A ground-state mean from energy bounds: a multi-spin Ising model in a transverse field on a bow tie

Each site has a spin ½ with Pauli matrices X, Y, Z, and a string is a product of these. Enclose ⟨O⟩ in any ground state, for
  (a) H = 4Z₁Z₂Z₃ + 4Z₃Z₄Z₅ − X₁ − X₂ − 2X₃ − X₄ − X₅
    O = X₁ + X₂ + X₃ + X₄ + X₅
  (b) H = −Z₁Z₂Z₃ − Z₃Z₄Z₅ − 2X₁ − 2X₂ − X₃ − 2X₄ − 2X₅
    O = Z₁Z₂Z₃ + Z₃Z₄Z₅
  (c) H = −2Z₁Z₂Z₃ − 2Z₃Z₄Z₅ − X₁ − X₂ − 2X₃ − X₄ − X₅
    O = X₁ + X₂ + X₃ + X₄ + X₅

Bounds are rounded outwards (lower ones down, upper ones up). Percentages come from the rounded numbers as printed.

(a) For an upper bound, start from the state with X₁ = X₂ = X₃ = X₄ = X₅ = 1. With c = cos θ and s = sin θ, U = exp(iθG/2) has U†PU = cP + i·sPG if P anticommutes with G. Apply U in turn for
  G = Y₃Z₄Z₅, c₁ = 21/29, s₁ = −20/29
  G = Z₁Y₂Z₃, c₂ = 3/5, s₂ = −4/5
Only products of the fixed strings have nonzero means in the starting state, so ⟨Z₁Z₂Z₃⟩ = s₂ = −4/5, ⟨Z₃Z₄Z₅⟩ = s₁ = −20/29, ⟨X₁⟩ = ⟨X₂⟩ = c₂ = 3/5, ⟨X₃⟩ = c₁c₂ = 63/145, ⟨X₄⟩ = ⟨X₅⟩ = c₁ = 21/29. This gives ⟨H⟩ = 4·(−4/5) + 4·(−20/29) − 3/5 − 3/5 − 2·(63/145) − 21/29 − 21/29 = −1374/145 ≤ −9.4758.

If K = H + λO has ⟨K⟩ ≥ L in every state, then in a ground state λ⟨O⟩ is at least L minus the trial energy.

For λ = 1/2, K = 4Z₁Z₂Z₃ + 4Z₃Z₄Z₅ − (1/2)X₁ − (1/2)X₂ − (3/2)X₃ − (1/2)X₄ − (1/2)X₅. On any set of mutually anticommuting strings P, Σ⟨P⟩² ≤ 1, because the operator Σ⟨P⟩P has the mean Σ⟨P⟩² and squares to that same number. These inequalities can be added with weights. The weighted sets
  2 × {Z₁Z₂Z₃, X₁}
  2 × {Z₁Z₂Z₃, X₂}
  3 × {Z₁Z₂Z₃, X₃}
  3 × {Z₃Z₄Z₅, X₃}
  2 × {Z₃Z₄Z₅, X₄}
  2 × {Z₃Z₄Z₅, X₅}
add up to 7⟨Z₁Z₂Z₃⟩² + 7⟨Z₃Z₄Z₅⟩² + 2⟨X₁⟩² + 2⟨X₂⟩² + 6⟨X₃⟩² + 2⟨X₄⟩² + 2⟨X₅⟩² ≤ 14. By Cauchy–Schwarz, with each squared coupling divided by its coefficient in that sum,
  ⟨K⟩² ≤ 14·(16/7 + 16/7 + (1/4)/2 + (1/4)/2 + (9/4)/6 + (1/4)/2 + (1/4)/2) = 305/4,
so ⟨O⟩ ≥ (−√(305/4) + 9.4758)/(1/2) ≥ 1.487.

For λ = −1, K = 4Z₁Z₂Z₃ + 4Z₃Z₄Z₅ − 2X₁ − 2X₂ − 3X₃ − 2X₄ − 2X₅. The weighted sets
  4 × {Z₁Z₂Z₃, X₁}
  4 × {Z₁Z₂Z₃, X₂}
  3 × {Z₁Z₂Z₃, X₃}
  3 × {Z₃Z₄Z₅, X₃}
  4 × {Z₃Z₄Z₅, X₄}
  4 × {Z₃Z₄Z₅, X₅}
add up to 11⟨Z₁Z₂Z₃⟩² + 11⟨Z₃Z₄Z₅⟩² + 4⟨X₁⟩² + 4⟨X₂⟩² + 6⟨X₃⟩² + 4⟨X₄⟩² + 4⟨X₅⟩² ≤ 22. By Cauchy–Schwarz,
  ⟨K⟩² ≤ 22·(16/11 + 16/11 + 4/4 + 4/4 + 9/6 + 4/4 + 4/4) = 185,
so ⟨O⟩ ≤ (√185 − 9.4758) ≤ 4.126.

Hence 1.487 ≤ ⟨O⟩ ≤ 4.126, which is 26% of [−5, 5]. Numerically (uncertified) ⟨O⟩ ≈ 2.859.

(b) For an upper bound, start from the state with X₁ = X₂ = X₃ = X₄ = X₅ = 1. Apply U in turn for
  G = Z₁Z₂Y₃, c₁ = 40/41, s₁ = 9/41
  G = Z₃Z₄Y₅, c₂ = 40/41, s₂ = 9/41
Then ⟨Z₁Z₂Z₃⟩ = s₁ = 9/41, ⟨Z₃Z₄Z₅⟩ = s₂ = 9/41, ⟨X₁⟩ = ⟨X₂⟩ = c₁ = 40/41, ⟨X₃⟩ = c₁c₂ = 1600/1681, ⟨X₄⟩ = ⟨X₅⟩ = c₂ = 40/41. This gives ⟨H⟩ = −9/41 − 9/41 − 2·(40/41) − 2·(40/41) − 1600/1681 − 2·(40/41) − 2·(40/41) ≤ −9.1957.

For λ = 1/2, K = −(1/2)Z₁Z₂Z₃ − (1/2)Z₃Z₄Z₅ − 2X₁ − 2X₂ − X₃ − 2X₄ − 2X₅. The weighted sets
  2 × {Z₁Z₂Z₃, X₁}
  2 × {Z₁Z₂Z₃, X₂}
  1 × {Z₃Z₄Z₅, X₃}
  2 × {Z₃Z₄Z₅, X₄}
  2 × {Z₃Z₄Z₅, X₅}
add up to 4⟨Z₁Z₂Z₃⟩² + 5⟨Z₃Z₄Z₅⟩² + 2⟨X₁⟩² + 2⟨X₂⟩² + ⟨X₃⟩² + 2⟨X₄⟩² + 2⟨X₅⟩² ≤ 9. By Cauchy–Schwarz,
  ⟨K⟩² ≤ 9·((1/4)/4 + (1/4)/5 + 4/2 + 4/2 + 1 + 4/2 + 4/2) = 6561/80,
so ⟨O⟩ ≥ (−√(6561/80) + 9.1957)/(1/2) ≥ 0.279.

For λ = −1/2, K = −(3/2)Z₁Z₂Z₃ − (3/2)Z₃Z₄Z₅ − 2X₁ − 2X₂ − X₃ − 2X₄ − 2X₅. The weighted sets
  4 × {Z₁Z₂Z₃, X₁}
  4 × {Z₁Z₂Z₃, X₂}
  1 × {Z₁Z₂Z₃, X₃}
  1 × {Z₃Z₄Z₅, X₃}
  4 × {Z₃Z₄Z₅, X₄}
  4 × {Z₃Z₄Z₅, X₅}
add up to 9⟨Z₁Z₂Z₃⟩² + 9⟨Z₃Z₄Z₅⟩² + 4⟨X₁⟩² + 4⟨X₂⟩² + 2⟨X₃⟩² + 4⟨X₄⟩² + 4⟨X₅⟩² ≤ 18. By Cauchy–Schwarz,
  ⟨K⟩² ≤ 18·((9/4)/9 + (9/4)/9 + 4/4 + 4/4 + 1/2 + 4/4 + 4/4) = 90,
so ⟨O⟩ ≤ (√90 − 9.1957)/(1/2) ≤ 0.583.

Hence 0.279 ≤ ⟨O⟩ ≤ 0.583, which is 7.6% of [−2, 2]. Numerically ⟨O⟩ ≈ 0.394.

(c) For an upper bound, start from the state with X₁ = X₂ = X₃ = X₄ = X₅ = 1. Apply U in turn for
  G = Y₃Z₄Z₅, c₁ = 15/17, s₁ = 8/17
  G = Z₁Y₂Z₃, c₂ = 15/17, s₂ = 8/17
Then ⟨Z₁Z₂Z₃⟩ = s₂ = 8/17, ⟨Z₃Z₄Z₅⟩ = s₁ = 8/17, ⟨X₁⟩ = ⟨X₂⟩ = c₂ = 15/17, ⟨X₃⟩ = c₁c₂ = 225/289, ⟨X₄⟩ = ⟨X₅⟩ = c₁ = 15/17. This gives ⟨H⟩ = −2·(8/17) − 2·(8/17) − 15/17 − 15/17 − 2·(225/289) − 15/17 − 15/17 = −2014/289 ≤ −6.9688.

For λ = 1/2, K = −2Z₁Z₂Z₃ − 2Z₃Z₄Z₅ − (1/2)X₁ − (1/2)X₂ − (3/2)X₃ − (1/2)X₄ − (1/2)X₅. The weighted sets
  2 × {Z₁Z₂Z₃, X₁}
  2 × {Z₁Z₂Z₃, X₂}
  3 × {Z₁Z₂Z₃, X₃}
  3 × {Z₃Z₄Z₅, X₃}
  2 × {Z₃Z₄Z₅, X₄}
  2 × {Z₃Z₄Z₅, X₅}
add up to 7⟨Z₁Z₂Z₃⟩² + 7⟨Z₃Z₄Z₅⟩² + 2⟨X₁⟩² + 2⟨X₂⟩² + 6⟨X₃⟩² + 2⟨X₄⟩² + 2⟨X₅⟩² ≤ 14. By Cauchy–Schwarz,
  ⟨K⟩² ≤ 14·(4/7 + 4/7 + (1/4)/2 + (1/4)/2 + (9/4)/6 + (1/4)/2 + (1/4)/2) = 113/4,
so ⟨O⟩ ≥ (−√(113/4) + 6.9688)/(1/2) ≥ 3.307.

For λ = −1, K = −2Z₁Z₂Z₃ − 2Z₃Z₄Z₅ − 2X₁ − 2X₂ − 3X₃ − 2X₄ − 2X₅. The weighted sets
  2 × {Z₁Z₂Z₃, X₁}
  2 × {Z₁Z₂Z₃, X₂}
  1 × {Z₁Z₂Z₃, X₃}
  2 × {Z₃Z₄Z₅, X₃}
  2 × {Z₃Z₄Z₅, X₄}
  2 × {Z₃Z₄Z₅, X₅}
add up to 5⟨Z₁Z₂Z₃⟩² + 6⟨Z₃Z₄Z₅⟩² + 2⟨X₁⟩² + 2⟨X₂⟩² + 3⟨X₃⟩² + 2⟨X₄⟩² + 2⟨X₅⟩² ≤ 11. By Cauchy–Schwarz,
  ⟨K⟩² ≤ 11·(4/5 + 4/6 + 4/2 + 4/2 + 9/3 + 4/2 + 4/2) = 2057/15,
so ⟨O⟩ ≤ (√(2057/15) − 6.9688) ≤ 4.742.

Hence 3.307 ≤ ⟨O⟩ ≤ 4.742, which is 14% of [−5, 5]. Numerically ⟨O⟩ ≈ 4.269.